Spectral gap of a quantum graph with 14 vertices and 14 wires

The wires are AB, AD, AJ, BC, BK, CG, CL, DE, DM, EF, EN, FG, FH, GI of length 1. The Hamiltonian is −d²/dx², with ψ continuous and outgoing slopes that add up to zero at each vertex, so λ₁ = 0. Bound the gap λ₂. How far does it fall when a wire is cut at its midpoint?

Bounds are rounded outwards (lower ones down, upper ones up). Percentages and ratios come from the printed bounds.

Cutting AJ, BK, CL, DM, EN, FH or GI disconnects the graph, so rearrangement compares it only with an interval of the same length 14 (Nicaise): λ₂ ≥ π²/196 ≥ 0.0503.

From above, take ψ linear on each wire, with A = 10, B = 6, C = −2, D = 6, E = −2, F = −9, G = −9, H = −11, I = −11, J = 12, K = 7, L = −3, M = 7, N = −3.

wire | ℓ | ∫ψ′² | ∫ψ | ∫ψ²
AB | 1 | 16 | 8 | 196/3
AD | 1 | 16 | 8 | 196/3
AJ | 1 | 4 | 11 | 364/3
BC | 1 | 64 | 2 | 28/3
BK | 1 | 1 | 13/2 | 127/3
CG | 1 | 49 | −11/2 | 103/3
CL | 1 | 1 | −5/2 | 19/3
DE | 1 | 64 | 2 | 28/3
DM | 1 | 1 | 13/2 | 127/3
EF | 1 | 49 | −11/2 | 103/3
EN | 1 | 1 | −5/2 | 19/3
FG | 1 | 0 | −9 | 81
FH | 1 | 4 | −10 | 301/3
GI | 1 | 4 | −10 | 301/3
all | 14 | 274 | −1 | 2155/3

With its mean removed, λ₂ ≤ 274/(2155/3 − (−1)²/14) = 11508/30167 ≤ 0.3815.

On all such functions, ∫ψ′² − 0.36∫ψ² has the diagonal (2.64, 2.64, 2.64, 2.64, 2.64, 2.64, 2.64, 0.88, 0.88, 0.88, 0.88, 0.88, 0.88, 0.88) and the off-diagonals −1.06 for ℓ = 1. Of its pivots 2.64, 2.21, 2.13, 2.11, 2.11, 2.11, 1.55, 0.154, −0.754, 0.327, 0.341, 0.753, 0.122, 0.089, one is negative, so these functions' gap exceeds 0.36. The rest of a general ψ vanishes at the vertices, adds its energy without a cross term, and costs at least π². By Cauchy–Schwarz, 1/λ₂ ≤ 1/0.36 + 1/π², so λ₂ ≥ 0.3473. Dividing the wires into equal elements, the same two arguments give:

length | nodes | lower | upper | width/upper | time
1 | 14 | 0.365 | 0.380 | 3.9% | 2 ms
1/2 | 28 | 0.3676 | 0.3712 | 0.97% | 3 ms
1/4 | 56 | 0.36811 | 0.36898 | 0.24% | 4 ms
1/8 | 112 | 0.36823 | 0.36845 | 0.060% | 10 ms

On a wire of length ℓ, a solution of energy k² is fixed by its end values, which allows an exact count. The number of levels below k² is Σ⌊kℓ/π⌋ plus the number of negative Gaussian pivots of the vertex matrix with diagonal Σ cot kℓ and off-diagonals −1/sin kℓ.

Here every kℓ is below π, so only the pivots count.

k | pivots, A to N | count
0.60685 | 4.32, 3.61, 3.47, 3.44, 3.43, 3.42, 2.48, 0.200, −1.93, 0.476, 0.407, 1.16, 2.7×10⁻⁵, 1.7×10⁻⁵ | 1
0.60686 | 4.32, 3.61, 3.47, 3.43, 3.43, 3.42, 2.48, 0.200, −1.93, 0.476, 0.407, 1.16, −0.00015, −8.9×10⁻⁵ | 3

The count alone gives 0.368266 ≤ λ₂ ≤ 0.368280, and its lower bound is 7.3 times the first one.

A cut only removes a constraint, so it cannot raise λ₂. The same count is repeated for each wire that lies on a loop.

For each of BC, DE, CG, EF, AB, AD and FG, the new gap lies between 0.098581 and 0.098582, so the enclosure's midpoint changes by −73%.